Two-sided bounds on the four lowest ¹Fᵉ levels of Si¹²⁺

Two electrons move in continuous space around a fixed nucleus of charge 14. In atomic units,
H = p₁²/2 + p₂²/2 − 14/r₁ − 14/r₂ + 1/r₁₂.
The ¹Fᵉ sector has L = 3, even parity and symmetry in the positions of 1 and 2. It has no s orbitals, so its continuum starts at E∞ = −24.5, the 2p energy of Si¹³⁺. Enclose its lowest levels E₁ ≤ E₂ ≤ E₃ ≤ E₄, relative to the binding energies Bₖ = E∞ − Eₖ.

Bounds and the final ranges are rounded outwards (lower ends down, upper ends up). Gaps, shortfalls and percentages in the text come from the printed numbers, unless stated otherwise.

Dropping the repulsion. Removing the positive term 1/r₁₂ lowers every level and leaves the hydrogenic energies −98/n₁² − 98/n₂², of which those with both particles above 2p lie in the continuum. So E₁ ≥ −30.625 (2p4f), E₂ ≥ −28.420 (2p5f), E₃ ≥ −27.223 (2p6f), E₄ ≥ −26.500 (2p7f) and E₅ ≥ −26.032 (2p8f). These products are symmetrized and coupled to L = 3. The radial functions begin 2p ∝ r exp(−7r), 4f ∝ r³ exp(−3.5r), 5f ∝ r³(1 − 0.7r) exp(−2.8r), 6f ∝ r³(1 − (7/6)r + 0.302r²) exp(−(7/3)r) and 7f ∝ r³(1 − 1.5r + (2/3)r² − (4/45)r³) exp(−2r).

Bazley's projection. Part of the repulsion can be put back: summed over the lowest j of these states, Cauchy–Schwarz gives 1/r₁₂ ≥ Σ |m⟩(D⁻¹)ₘₙ⟨n| with Dₘₙ = ⟨m|r₁₂|n⟩. For 2p4f, 2p5f, 2p6f and 2p7f,
D ≈ [1.34, −0.367, −0.133, −0.0743; −0.367, 2.28, −0.634, −0.237; −0.133, −0.634, 3.45, −0.930; −0.0743, −0.237, −0.930, 4.84],
D⁻¹ ≈ [0.796, 0.150, 0.0670, 0.0324; 0.150, 0.498, 0.110, 0.0479; 0.0670, 0.110, 0.332, 0.0701; 0.0324, 0.0479, 0.0701, 0.223],
whose diagonal keeps 95%, 92%, 88% and 80% of their mean repulsions 0.842, 0.543, 0.379 and 0.280. Adding such a matrix, unrounded, to the j energies and diagonalizing gives the bounds below, for some of the j tried. States left out keep their energies, and are named in brackets where they set a bound.
j | up to | E₁ ≥ | E₂ ≥ | E₃ ≥ | E₄ ≥ | E₅ ≥
1 | 2p4f | −29.878 | −28.420 (2p5f) | −27.223 (2p6f) | −26.500 (2p7f) | −26.032 (2p8f)
2 | 2p5f | −29.852 | −27.954 | −27.223 (2p6f) | −26.500 (2p7f) | −26.032 (2p8f)
4 | 2p7f | −29.842 | −27.925 | −26.887 | −26.267 | −26.032 (2p8f)
5 | 2p8f | −29.840 | −27.922 | −26.881 | −26.255 | −25.853
6 | 2p9f | −29.839 | −27.920 | −26.878 | −26.251 | −25.845
18 | 2p21f | −29.836 | −27.915 | −26.872 | −26.244 | −25.835

Temple and Lehmann. Take the bound on E₅ as ρ = −25.835. No level lies between E₄ and ρ, so (H − E₄)(H + 25.835) ≥ 0. Any ψ with ⟨H⟩ < −25.835 and variance σ² then gives E₄ ≥ ⟨H⟩ − σ²/(−25.835 − ⟨H⟩). Temple's bound uses the fourth Rayleigh–Ritz function, and Lehmann's the function that maximizes the right-hand side, among
ψ = [Aw₂²P(Ω) + Aw₁w₂P(Ω − 2) + Aw₁²P(Ω − 4)] exp(−7r₁ − 1.9r₂) + [Aw₂²P(Ω − 2) + Aw₁w₂P(Ω − 3)] exp(−5.4r₁ − 5.4r₂) + (1 ↔ 2),
where wⱼ = xⱼ + iyⱼ, A = w₁z₂ − z₁w₂, and each P(n) is any polynomial of degree n in r₁, r₂, r₁₂ (absent for n < 0). For φ = Aw₂² exp(−7r₁ − 1.9r₂), with θᵢ the angle at particle i,
Hφ/φ ≈ −26.305 − 6.4/r₂ + 1/r₁₂,
[H, r₁₂]φ/φ ≈ −6/r₁₂ + 7 cos θ₁ + 1.9 cos θ₂ + 2w₁/(w₂r₁₂),
so a factor 1 + 0.25r₁₂ cancels φ's pole at r₁₂ = 0. In ψ the exchange term adds a node there, which changes that factor to 1 + (1/6)r₁₂. The table gives the Ritz upper bound, that function's variance, the two lower bounds, and the gap from Lehmann to Ritz.
Ω | terms | Ritz | σ² | Temple | Lehmann | gap/B₄ | seconds
1 | 4 | −9.1 | 260 | – | – | – | 0.04
2 | 12 | −22.4 | 48.2 | – | – | – | 0.1
3 | 28 | −26.2281 | 0.00952 | −26.253 | −26.2341 | 0.0035 | 0.2
4 | 57 | −26.2296439 | 1.012e-4 | −26.22991 | −26.22978 | 7.9e-5 | 0.4
5 | 103 | −26.2296475 | 1.33e-5 | −26.229682 | −26.229676 | 1.6e-5 | 0.9
6 | 171 | −26.22964765 | 2.48e-6 | −26.2296540 | −26.2296527 | 2.9e-6 | 2
7 | 265 | −26.22964767 | 5.23e-7 | −26.2296490 | −26.2296487 | 6.0e-7 | 6
Up to Ω = 2 the Ritz value exceeds −25.835, so no lower bound is given. At Ω = 3, by the unrounded values, Lehmann gives up about 5.1e-4 in ⟨H⟩ to cut σ² from 0.00952 to 0.00250. Interval arithmetic certifies −26.2296487 ≤ E₄ ≤ −26.22964767, and the upper bound gives the scale B₄ ≈ 1.730.

A certificate of 11 terms:
ψ = (1 − 1.41r₂ + 0.589r₂² + 0.00446r₁r₂ − 0.00446r₁r₁₂ − 0.0738r₂³ − 0.00146r₁r₂² + 0.00146r₁r₂r₁₂) Aw₂² exp(−7r₁ − 1.9r₂) + (−0.0178 − 0.0909r₂ + 0.105r₁₂) Aw₂² exp(−5.4r₁ − 5.4r₂) + (1 ↔ 2)
has ⟨H⟩ ≈ −26.22769 and σ² ≈ 0.00259. Subtracting 0.00259/0.39269 gives E₄ ≥ −26.2343, which is 0.0027 B₄ short of the upper bound. Refitting without each term in turn, with unrounded coefficients, multiplies the shortfall by 110, 120, 130, 1.1, 1.1, 130, 1.1, 1.1, 1.1, 1.6, 2.9.

Lehmann's bound on E₄ at Ω = 5, with other proved values of ρ, each rounded down, and its shortfall from the upper bound −26.22964767:
level that ρ bounds, and how | ρ | E₄ ≥ | shortfall/B₄
E₅, no repulsion | −26.032 | −26.229704 | 3.3e-5
E₅, as above | −25.835 | −26.229676 | 1.6e-5
Lehmann's method can also skip a level. Bazley gives E₆ ≥ −25.556, and if (H − E)(H + 25.556) is negative on a two-dimensional space, then two levels lie in between, so E₄ > E. At Ω = 5 that gives E₄ ≥ −26.229664, and cuts the shortfall from 1.6e-5 to 9.4e-6 B₄.
Taking E∞ for ρ, as if no level lay between, would return −25.58, which exceeds the upper bound and is false.

Level 3. The lower bound on E₄, rounded down, now serves as ρ = −26.23, with
ψ = [Aw₂²P(Ω) + Aw₁w₂P(Ω − 2) + Aw₁²P(Ω − 4)] exp(−7r₁ − 2.2r₂) + [Aw₂²P(Ω − 2) + Aw₁w₂P(Ω − 3)] exp(−5.4r₁ − 5.4r₂) + (1 ↔ 2). Its first term has Hφ/φ ≈ −26.92 − 5.2/r₂ + 1/r₁₂.
Ω | terms | Ritz | σ² | Temple | Lehmann | gap/B₃ | seconds
1 | 4 | −11.9 | 61.1 | – | – | – | 0.03
2 | 12 | −26.8545 | 0.00785 | −26.868 | −26.866 | 0.0049 | 0.1
3 | 28 | −26.855394 | 8.80e-4 | −26.8569 | −26.8568 | 6.0e-4 | 0.3
4 | 57 | −26.855415 | 6.29e-5 | −26.85552 | −26.855507 | 3.9e-5 | 0.7
5 | 103 | −26.8554166 | 1.23e-5 | −26.855437 | −26.855433 | 7.0e-6 | 1
6 | 171 | −26.8554167 | 2.503e-6 | −26.8554208 | −26.8554200 | 1.4e-6 | 2
7 | 265 | −26.85541676 | 5.64e-7 | −26.85541767 | −26.85541745 | 2.9e-7 | 7
Up to Ω = 1 the Ritz value exceeds −26.23, so no lower bound is given. So −26.85541745 ≤ E₃ ≤ −26.85541676, and the upper bound gives the scale B₃ ≈ 2.355.

A certificate of 10 terms:
ψ = (1 − 1.063r₂ + 0.2348r₂² − 0.001064r₁₂² + 0.007185r₂³ + 0.0002353r₁₂³) Aw₂² exp(−7r₁ − 2.2r₂) + (0.04368 − 0.09922r₂ − 0.0668r₁ + 0.1179r₁₂) Aw₂² exp(−5.4r₁ − 5.4r₂) + (1 ↔ 2)
has ⟨H⟩ ≈ −26.85540 and σ² ≈ 0.00124. Subtracting 0.00124/0.6254 gives E₃ ≥ −26.8574, which is 8.4e-4 B₃ short of the upper bound. Refitted without each term in turn, the shortfall grows by factors of 48, 26, 7.3, 1.3, 1.3, 1.2, 1.2, 2.1, 1.2, 4.5.

Where the slack in E₃ is. By quadrature, each range of the larger distance holds these shares of the Ritz function's probability and variance:
max(r₁, r₂) | probability at Ω = 5 | σ² at Ω = 2 | σ² at Ω = 5
below 0.1 | < 0.1% | < 0.1% | < 0.1%
0.1 to 0.7 | 1.9% | 45.4% | 50.7%
0.7 to 4 | 50.6% | 50.8% | 47.0%
4 to 9 | 47.5% | 3.8% | 2.3%
above 9 | < 0.1% | < 0.1% | < 0.1%

Level 2. The lower bound on E₃, rounded down, now serves as ρ = −26.86, with
ψ = [Aw₂²P(Ω) + Aw₁w₂P(Ω − 2) + Aw₁²P(Ω − 4)] exp(−7r₁ − 3.4r₂) + [Aw₂²P(Ω − 2) + Aw₁w₂P(Ω − 3)] exp(−7r₁ − 7r₂) + (1 ↔ 2). Its first term has Hφ/φ ≈ −30.28 − 0.4/r₂ + 1/r₁₂.
Ω | terms | Ritz | σ² | Temple | Lehmann | gap/B₂ | seconds
1 | 4 | −27.243 | 2.47 | −33.7 | −29.9 | 0.78 | 0.07
2 | 12 | −27.840 | 0.423 | −28.28 | −27.95 | 0.032 | 0.2
3 | 28 | −27.8912 | 0.0413 | −27.932 | −27.8956 | 0.0013 | 0.3
4 | 57 | −27.89406 | 0.00196 | −27.8960 | −27.89421 | 4.4e-5 | 0.9
5 | 103 | −27.8941560 | 5.76e-5 | −27.894212 | −27.8941613 | 1.6e-6 | 2
6 | 171 | −27.89415792 | 1.36e-6 | −27.8941593 | −27.89415825 | 9.7e-8 | 4
At Ω = 2, by the unrounded values, Lehmann gives up about 0.032 in ⟨H⟩ to cut σ² from 0.423 to 0.134. So −27.89415825 ≤ E₂ ≤ −27.89415792, and the upper bound gives the scale B₂ ≈ 3.394.

A certificate of 9 terms:
ψ = (1 − 1.07r₂ + 0.0404r₁₂ + 0.73r₂² + 0.000956r₁r₁₂ − 0.0123r₁₂² − 0.309r₂³) Aw₂² exp(−7r₁ − 3.4r₂) + (−0.492 − 1.15r₂) Aw₂² exp(−7r₁ − 7r₂) + (1 ↔ 2)
has ⟨H⟩ ≈ −27.88375 and σ² ≈ 0.0146. Subtracting 0.0146/1.02375 gives E₂ ≥ −27.8981, which is 0.0012 B₂ short of the upper bound. Refitted without each term in turn, the shortfall grows by factors of 4.0, 2.1, 3.3, 2.4, 1.0, 2.6, 7.3, 1.9, 1.4.

What mattered for E₂. With the space at Ω = 5 restricted in one way at a time, the unrounded bounds lie this far from the unrounded Ritz value at Ω = 6, in units of B₂:
restriction | terms | Ritz above | Lehmann below
full space | 103 | 5.7e-7 | 9.7e-7
without exp(−7r₁ − 7r₂) | 80 | 1.6e-5 | 8.1e-6
no r₁₂ in P | 46 | 8.1e-5 | 0.0019
even powers of r₁₂ in P | 65 | 5.6e-6 | 3.3e-4
P linear in r₁₂ | 75 | 1.2e-6 | 3.8e-5
P quadratic in r₁₂ | 91 | 5.8e-7 | 2.2e-6
only the factor Aw₂² | 76 | 1.8e-6 | 2.8e-5
exact cusps for each factor and exponential | 81 | 2.2e-6 | 3.0e-6

Level 1. The lower bound on E₂, rounded down, now serves as ρ = −27.9, with
ψ = [Aw₂²P(Ω) + Aw₁w₂P(Ω − 2) + Aw₁²P(Ω − 4)] exp(−7r₁ − 4.2r₂) + [Aw₂²P(Ω − 2) + Aw₁w₂P(Ω − 3)] exp(−7r₁ − 7r₂) + (1 ↔ 2). Its first term has Hφ/φ ≈ −33.32 + 2.8/r₂ + 1/r₁₂.
Ω | terms | Ritz | σ² | Temple | Lehmann | gap/B₁ | seconds
0 | 1 | −29.3 | 2.07 | −30.8 | −30.8 | 0.28 | 0.02
1 | 4 | −29.768 | 0.304 | −29.94 | −29.842 | 0.014 | 0.03
2 | 12 | −29.8075 | 0.0205 | −29.819 | −29.8094 | 3.6e-4 | 0.08
3 | 28 | −29.8087699 | 5.55e-4 | −29.80907 | −29.808822 | 9.8e-6 | 0.2
4 | 57 | −29.80878982 | 1.545e-5 | −29.8087980 | −29.8087940 | 7.9e-7 | 0.5
5 | 103 | −29.80879008 | 1.25e-6 | −29.80879074 | −29.80879062 | 1.0e-7 | 1
So −29.80879062 ≤ E₁ ≤ −29.80879008, and the upper bound gives the scale B₁ ≈ 5.309.

A certificate of 8 terms:
ψ = (r₂ + 0.029r₁₂ − 0.31r₂² − 0.045r₁r₂ + 0.043r₁r₁₂ + 0.2r₂³) Aw₂² exp(−7r₁ − 4.2r₂) + (0.39 + 0.44r₂) Aw₂² exp(−7r₁ − 7r₂) + (1 ↔ 2)
has ⟨H⟩ ≈ −29.808485 and σ² ≈ 0.001805. Subtracting 0.001805/1.908485 gives E₁ ≥ −29.80944, which is 1.2e-4 B₁ short of the upper bound. Refitted without each term in turn, the shortfall grows by factors of 40, 4.2, 2.6, 2.4, 2.4, 4.7, 40, 2.0.

Uncertified moments of three trial functions for E₁, where a cusp is the mean logarithmic slope of ψ/A at contact:
function | Ritz, Ω = 2 | Lehmann, Ω = 2 | Ritz, Ω = 5
⟨r₁⟩ = ⟨r₂⟩ | 0.8628 | 0.8439 | 0.8663
⟨r₁₂⟩ | 1.420 | 1.383 | 1.426
⟨1/r₁₂⟩ | 0.7921 | 0.8108 | 0.7901
cusp in r₁ (Kato's value: −7) | −6.999 | −6.999 | −7.000

Larger spaces. Extra terms can go into a higher degree, or into tighter exponentials. With each ρ unchanged:
level | added to ψ | Ω | terms | Ritz | Lehmann | gap/Bₖ | seconds
E₁ | none | 9 | 550 | −29.80879009488 | −29.80879009526 | 7.2e-11 | 20
E₁ | [Aw₂²P(Ω − 3) + Aw₁w₂P(Ω − 4)] exp(−21r₁ − 21r₂) | 8 | 459 | −29.80879009488 | −29.80879009579 | 1.7e-10 | 10
E₁ | [Aw₂²P(Ω − 3) + Aw₁w₂P(Ω − 4)] exp(−21r₁ − 21r₂) + [Aw₂²P(Ω − 4) + Aw₁w₂P(Ω − 5)] exp(−63r₁ − 63r₂) | 9 | 725 | −29.80879009488 | −29.80879009501 | 2.4e-11 | 50
E₂ | none | 9 | 550 | −27.89415795910 | −27.89415796009 | 2.9e-10 | 40
E₂ | [Aw₂²P(Ω − 3) + Aw₁w₂P(Ω − 4)] exp(−21r₁ − 21r₂) | 8 | 459 | −27.8941579590 | −27.8941579616 | 7.7e-10 | 30
E₂ | [Aw₂²P(Ω − 3) + Aw₁w₂P(Ω − 4)] exp(−21r₁ − 21r₂) + [Aw₂²P(Ω − 4) + Aw₁w₂P(Ω − 5)] exp(−63r₁ − 63r₂) | 9 | 725 | −27.89415795910 | −27.89415795942 | 9.4e-11 | 100
E₃ | none | 9 | 550 | −26.855416766 | −26.855416819 | 2.3e-8 | 30
E₃ | [Aw₂²P(Ω − 3) + Aw₁w₂P(Ω − 4)] exp(−16r₁ − 16r₂) | 8 | 459 | −26.855416766 | −26.855416810 | 1.9e-8 | 20
E₃ | [Aw₂²P(Ω − 3) + Aw₁w₂P(Ω − 4)] exp(−16r₁ − 16r₂) + [Aw₂²P(Ω − 4) + Aw₁w₂P(Ω − 5)] exp(−49r₁ − 49r₂) | 9 | 725 | −26.8554167670 | −26.8554167722 | 2.2e-9 | 50
E₄ | none | 9 | 550 | −26.229647673 | −26.229647747 | 4.3e-8 | 30
E₄ | [Aw₂²P(Ω − 3) + Aw₁w₂P(Ω − 4)] exp(−16r₁ − 16r₂) | 8 | 459 | −26.229647673 | −26.229647739 | 3.8e-8 | 20
E₄ | [Aw₂²P(Ω − 3) + Aw₁w₂P(Ω − 4)] exp(−16r₁ − 16r₂) + [Aw₂²P(Ω − 4) + Aw₁w₂P(Ω − 5)] exp(−49r₁ − 49r₂) | 9 | 725 | −26.2296476738 | −26.2296476817 | 4.6e-9 | 50
Each level's first gap divided by its second is 0.42 for E₁, 0.38 for E₂, 1.2 for E₃ and 1.1 for E₄. The best bounds are −29.80879009501 ≤ E₁ ≤ −29.80879009488, −27.89415795942 ≤ E₂ ≤ −27.89415795910, −26.8554167722 ≤ E₃ ≤ −26.8554167670 and −26.2296476817 ≤ E₄ ≤ −26.2296476738.

Bazley's slack. At j = 18, with an eigenvector of about 0.996 2p4f − 0.081 2p5f − 0.023 2p6f − 0.011 2p7f + …, the bound E₁ ≥ −29.836 falls short of the best upper bound by 0.0051 B₁. By the unrounded bounds, adding the single state 3p4f recovers 3.0% of the shortfall, 3d4d 5.8% and 4p4f 0.21%. These gains needn't add, and these states together recover 8.8%.

What follows. Far out, the outer electron feels −13/r, so B = 84.5/ν² defines an effective quantum number ν. One unit of energy is about 27.211 eV, and the approximate values come from the lower ends. The last 3 columns show how far each lower bound falls short of the best upper one, divided by that level's scale.
k | Bₖ | ≈ Bₖ in eV | ν | no repulsion | Bazley | Lehmann
1 | 5.30879009488 to 5.30879009501 | 144 | 3.989 to 3.990 | 0.15 | 0.0051 | 2.4e-11
2 | 3.39415795910 to 3.39415795942 | 92.4 | 4.989 to 4.990 | 0.15 | 0.0061 | 9.4e-11
3 | 2.3554167670 to 2.3554167722 | 64.1 | 5.989 to 5.990 | 0.16 | 0.0070 | 2.2e-9
4 | 1.7296476738 to 1.7296476817 | 47.1 | 6.989 to 6.990 | 0.16 | 0.0083 | 4.6e-9
A separate calculation by the same method puts the ¹S ground state between −187.40704999868 and −187.40704999866, so in this nonrelativistic model E₁ lies 157.59825990365 to 157.59825990380 above it, or about 4288 eV.